Cutting planes from counting electrons and coupling spins: 5 electrons in 4 orbitals of FeCl with its Fe–Cl bond stretched to 4.95 Å

FeCl, with its Fe–Cl bond stretched from 2.13 to 4.95 Å. It lies along z. We keep 5 electrons in 4 localized ROHF/def2-TZVP orbitals of the doublet, and freeze the other 38. Filled in the mean field: 1 = pz(Cl), 2 = dx²−y²(Fe). Half filled: 3 = dyz(Fe). Empty: 4 = s(Fe).

H = Σ h_pq E_pq + ½ Σ (pq|rs)(E_pq E_rs − δ_qr E_ps), where E_pq = a_p†a_q + b_p†b_q, and a and b annihilate up and down electrons. Our bounds are for this finite model, defined by these rounded integrals, with h_pq = h_qp, (pq|rs) = (qp|rs) = (rs|pq) and all others zero. All energies are in millihartree.
h11 = −1065, h22 = −2362, h33 = −2413, h44 = −1352, h12 = −6, h14 = 39, h24 = 16
(11|11) = 468, (11|22) = 115, (11|33) = 116, (11|44) = 126, (22|22) = 831, (22|33) = 796, (22|44) = 343, (33|33) = 870, (33|44) = 345, (44|44) = 263
(14|14) = 16, (23|23) = 27, (24|24) = 9, (34|34) = 8
(11|14) = 64, (22|12) = 3, (22|14) = −35, (22|24) = −9, (33|12) = 3, (33|14) = −35, (33|24) = −8, (44|14) = −22, (44|24) = −1
(12|24) = −1, (13|34) = −1, (23|34) = −2

How far can a lower bound on the energy E of the lowest doublet be raised by linear inequalities that can be derived by hand, with no new matrix conditions? The variational 2-RDM (two-electron reduced density matrix) lower bound, or bootstrap, is a semidefinite program. Its unknowns are the one- and two-body moments (expectation values), and it minimizes ⟨H⟩ under conditions that the true state meets. The moments that it finds, the minimizer, need not be those of any state. They can be taken real, and averaged over spin rotations and the changes of orbitals' signs that leave H unchanged. For an open shell, averaging over rotations makes the program smaller but the bound weaker. We start with the sum rules ⟨N⟩ = 5, ⟨E_pq N⟩ = 5⟨E_pq⟩ and ⟨S²⟩ = ¾, and with ⟨O†O⟩ ≥ 0 for every O that removes two electrons (the P condition), adds two (Q) or moves one (G). At each step we try several further conditions, and keep the cheapest that gains at least nine tenths as much as the best.

For orbital 1, say, n1 = E11, m1 = 2 − n1, q1 = n1 − 1, S1 is its spin, and z1, s1 and d1 project on zero, single and double occupation. A configuration lists the number of electrons in each orbital. The upper bound comes from a truncated configuration-interaction (CI) trial state, here CI with at most one singly occupied orbital, at −5721.620. Its main configurations, with their weights rounded down, are 2120 99.8%, 0122 0.07%. We build several such states with the help of full CI, which is affordable here, and pick one with a small error. Full CI also guides the search, by showing how much is left to gain. Numbers are computed in floating point unless they are called proved. Proved bounds are rounded outwards. Unproved energies and gains can be off by 1 in their last digit, as we round them so that they add up. Working uses the printed numbers, an expectation value given without working uses the unrounded moments, and a 0 may be a small number rounded.

Step 1. P, Q and G give −5739.523, which leaves a gap of 17.903. We show a few of the moments, rounded, in units of 10⁻³. We mostly pick ones that differ a lot from the trial state's, or that a test below depends on.
moment | meaning | trial state | minimizer
m1 | holes in pz(Cl) | 2 | 649
n4 | electrons in s(Fe) | 2 | 1061
z1 | pz(Cl) empty | 1 | 20
m1n4 | holes in pz(Cl) times electrons in s(Fe) | 3 | 1007
q2m3 | excess electrons in dx²−y²(Fe) times holes in dyz(Fe) | 0 | 306
S1·S3 | spin correlation of pz(Cl) and dyz(Fe) | 0 | −331
E41 | an electron from pz(Cl) to s(Fe) | 0 | −308
Against the trial state, the minimizer changes the terms of H that move no electrons by +5.29. Among the others, it saves most on moving an electron from pz(Cl) to s(Fe) (−22.14).

To find the numbered tests, we scan thousands of simple inequalities at the minimizer, and pick a few that it breaks, favouring short ones with a large estimated gain.

(1) X = n4 − m1, the electrons in pz(Cl) and s(Fe) less 2, takes integer values, so X² ≥ X.
⟨X⟩ = ⟨n4 − m1⟩ = 1061 − 649 = 412
⟨X²⟩ = ⟨m1 + n4 + 2 z1 + 2 d4 − 2 m1n4⟩ = 649 + 1061 + 2(20) + 2(222) − 2(1007) = 180
⟨½X(X − 1)⟩ = ½(180) − ½(412) = −116, which is impossible. The trial state gives 0.2.

(2) While pz(Cl) holds one electron, the other orbitals have spin 0 or 1, to make ½ in all. Then S1·S = ½(S² + S1² − (S − S1)²) is ¾ or −¼. So S1·S ≥ −¼ s1.
⟨S1·S⟩ = ⟨¾ s1 + S1·S2 + S1·S3 + S1·S4⟩ = ¾(609) + (−313) + (−331) + (−219) ≈ −406
⟨¼ s1 + S1·S⟩ = ¼(609) + (−406) ≈ −254, which is impossible. The trial state gives 0.1.

(3) Let F be the part of H on dx²−y²(Fe), dyz(Fe) and s(Fe), with the mean field of electrons outside (2 in orbital 1), which makes h22 = −2132, h33 = −2181, h44 = −1116, h23 = 0, h24 = 16 and h34 = 0.
Diagonalizing it for each number of electrons and spin that can occur there, and rounding down to eighths, shows that F is at least: (0, 0) 0, (1, ½) −2181, (2, 0) −3502.625, (2, 1) −3544.25, (3, ½) −4059.25, (3, 3/2) −3989, (4, 0) −4141.5, (4, 1) −4159, (5, ½) −3987.25, (6, 0) −3046.
With X = n2 + n3 + n4 − 4 and T = S2 + S3 + S4, it follows that F ≥ L = −4205.5 + 36 X + 165 X² + 23 T². This is a subsystem constraint.
As plain numbers, the minimizer has ⟨F⟩ = −4150.62, ⟨X⟩ = −0.3506, ⟨X²⟩ = 0.3912 and ⟨T²⟩ = 2.0192, so ⟨F − L⟩ = −4150.62 + 4205.5 − 36(−0.3506) − 165(0.3912) − 23(2.0192) ≈ −43.49, which is impossible. The trial state gives 0.13.

A condition's cost is its number of Lagrange multipliers: one for an equation or inequality, and r(r + 1)/2 for each spin block with r rows, which makes 424 for P, Q and G. Its gain is the rise in the bound when we add it and solve again.
condition | cost | gain
(1) alone | 1 | 16.817
(2) alone | 1 | 2.967
(3) alone | 1 | 9.749
(2) for every choice of orbitals | 4 | 2.967
(1) for every choice of orbitals | 6 | 16.817
We keep (1) alone, and the gap falls to 1.086.

Step 2. The unit is now 10⁻⁴.
moment | meaning | trial state | minimizer
d4 | s(Fe) doubly occupied | 10 | 245
n4 | electrons in s(Fe) | 22 | 651
m1n4 | holes in pz(Cl) times electrons in s(Fe) | 32 | 827
E41 | an electron from pz(Cl) to s(Fe) | 0 | −1599
E42² | a pair from dx²−y²(Fe) to s(Fe) | 0 | −356

(4) An orbital that is empty or doubly occupied acts as a spin ½ (Anderson's pseudospin), which adding a pair flips. W = ¼[(n2 − 1)(n4 − 1) − (E24² + E42²)] is a product of the pseudospins of dx²−y²(Fe) and s(Fe). It is ¼ or −¾ if neither is singly occupied, and otherwise 0. So W ≤ ¼(1 − s2).
⟨¼(1 − s2) − W⟩ = ⟨¼ + ¼ q2 − ¼ s2 − ¼ q2n4 + ½ E42²⟩ = 2500 + ¼(181) − ¼(9808) − ¼(114) + ½(−356) ≈ −113, which is impossible. The trial state gives 0.8.

(5) X = 2 m1 − n4 takes integer values, so X² ≥ X.
⟨X⟩ = ⟨2 m1 − n4⟩ = 2(546) − 651 = 441
⟨X²⟩ = ⟨4 m1 + n4 + 8 z1 + 2 d4 − 4 m1n4⟩ = 4(546) + 651 + 8(36) + 2(245) − 4(827) = 305
⟨½X(X − 1)⟩ = ½(305) − ½(441) = −68, which is impossible. The trial state gives 15.9. Mixing in 68/83.9 ≈ 81% of the trial state would repair it, so alone it can close at most that much of the gap.

(6) W = S1·S4 − 3 S2·S4 vanishes unless s(Fe) has an unpaired electron. If only orbital 1 has one too, W ≥ −¾, and if only 2 has, W ≥ −¾. If both have, W is −½ in the quartet and ½ ± ½√13 in the doublets. So, rounding down, W ≥ −(11/8) s4.
⟨(11/8) s4 + S1·S4 − 3 S2·S4⟩ = (11/8)(161) + (−111) − 3(86) ≈ −148, which is impossible. The trial state gives 3.6.

A triangle inequality says that the probabilities of an occupation pattern on three spin orbitals and of its opposite have a nonnegative sum.
condition | cost | gain
(4) alone | 1 | 0.098
(5) alone | 1 | 0.067
(6) alone | 1 | 0.018
(3) alone | 1 | 0.157
(2) alone | 1 | 0.000
(4) for every choice of orbitals | 12 | 0.098
(5) for every choice of orbitals | 12 | 0.067
(6) for every choice of orbitals | 24 | 0.018
all triangle inequalities | 112 | 0.178
The last addition has cut the gain of (2) from 2.967 to 0.000. We keep all triangle inequalities, and the gap falls to 0.908.

Step 3.
moment | meaning | trial state | minimizer
m1 | holes in pz(Cl) | 17 | 265
n4 | electrons in s(Fe) | 22 | 341
m1m3 | holes in pz(Cl) times holes in dyz(Fe) | 0 | 128
E41 | an electron from pz(Cl) to s(Fe) | 0 | −1374
E31² | a pair from pz(Cl) to dyz(Fe) | 7 | 56

(7) W = ¼[(n1 − 1)(n3 − 1) + (E13² + E31²)] is a product of the pseudospins of pz(Cl) and dyz(Fe). It is ¼ or −¾ if neither is singly occupied, and otherwise 0. So W ≤ ¼(1 − s1).
⟨¼(1 − s1) − W⟩ = ⟨¼ m3 + ½ z1 − ¼ m1m3 − ½ E31²⟩ = ¼(163) + ½(27) − ¼(128) − ½(56) = −5.75, which is impossible. The trial state gives 1.7. So alone it can close at most 5.75/7.45 ≈ 77% of the gap.

condition | cost | gain
(7) alone | 1 | 0.004
(3) alone | 1 | 0.087
(4) alone | 1 | 0.019
(7) for every choice of orbitals | 12 | 0.004
We keep (3) alone, and the gap falls to 0.821.

Step 4.
moment | meaning | trial state | minimizer
m1 | holes in pz(Cl) | 17 | 271
n4 | electrons in s(Fe) | 22 | 363
m3n4 | holes in dyz(Fe) times electrons in s(Fe) | 8 | 308
q2m3 | excess electrons in dx²−y²(Fe) times holes in dyz(Fe) | 2 | 141
E41 | an electron from pz(Cl) to s(Fe) | 0 | −1287
Against the trial state, the minimizer changes the terms of H that move no electrons by +2.32. Among the others, it saves most on moving an electron from pz(Cl) to s(Fe) (−1.40), then a pair from dyz(Fe) to s(Fe) (−0.79), then a pair from pz(Cl) to s(Fe) (−0.67).

(8) Let F be the part of H on dx²−y²(Fe), dyz(Fe) and s(Fe), with the mean field of electrons outside (2 in orbital 1), which makes h22 = −2132, h33 = −2181, h44 = −1116, h23 = 0, h24 = 16 and h34 = 0.
Diagonalizing it for each number of electrons and spin that can occur there shows that F is at least: (0, 0) 0, (1, ½) −2181, (2, 0) −3502.625, (2, 1) −3544.25, (3, ½) −4059.25, (3, 3/2) −3989, (4, 0) −4141.5, (4, 1) −4159, (5, ½) −3987.25, (6, 0) −3046.
With X = n2 + n3 + n4 − 3 and T = S2 + S3 + S4, it follows that F ≥ L = −4052.5 − 214 X + 125 X² − 9 T².
As plain numbers, the minimizer has ⟨F⟩ = −4061.59, ⟨X⟩ = 0.0271, ⟨X²⟩ = 0.0321 and ⟨T²⟩ = 0.7638, so ⟨F − L⟩ = −4061.59 + 4052.5 + 214(0.0271) − 125(0.0321) + 9(0.7638) ≈ −0.43, which is impossible. The trial state gives 0.13. So alone it can close at most 0.43/0.56 ≈ 77% of the gap.

condition | cost | gain
(8) alone | 1 | 0.153
(4) alone | 1 | 0.011
(7) for every choice of orbitals | 12 | 0.008
We keep (8) alone, and the gap falls to 0.668.

In one more step we solve with 4 conditions, but the one that we would keep narrows the gap by under 1%. We stop without it.

Erdahl's T1 condition is ⟨O†O + OO†⟩ ≥ 0 for any sum O of products of three annihilators. The three-body terms cancel. T2 is like T1, but for products of a creator followed by two annihilators. T2′ extends T2 by letting each of its two squares add its own single annihilators, on any of the same orbitals, to O.
These four additions cost 115, and close 96% of the gap. Leaving out each addition in turn would lose 0.149, 0.000, 0.057 and 0.153. So all triangle inequalities could now be dropped. For comparison, P, Q and G would leave 17.783 with all of T1 at a cost of 220, or 13.268 with all of T2′ at a cost of 2928. On top of all of T2′, our inequalities would still gain 12.895, so it doesn't imply them all.

For the member of the multiplet with Sz = S, which S₊ annihilates, instead of the average over rotations, P, Q and G alone would cost 1156 and leave an energy gap of 13.099.

For the conditions that we kept, the Lagrange multipliers write H as a constant plus terms with nonnegative expectation values (a sum-of-squares certificate, too long to print). Rounding them and the trial state, checking in exact arithmetic and rounding the result outwards proves −5722.288 ≤ E ≤ −5721.619.
Evaluating the certificate in the trial state shows where the remaining gap is, rounded so as to add up: 0.040 in P, 0.269 in Q, 0.250 in G, 0.008 in (1), 0.033 in (3) and 0.068 in (8). The other condition has under 0.001. Full CI gives −5721.926, so 0.306 of the gap is the trial state's own error.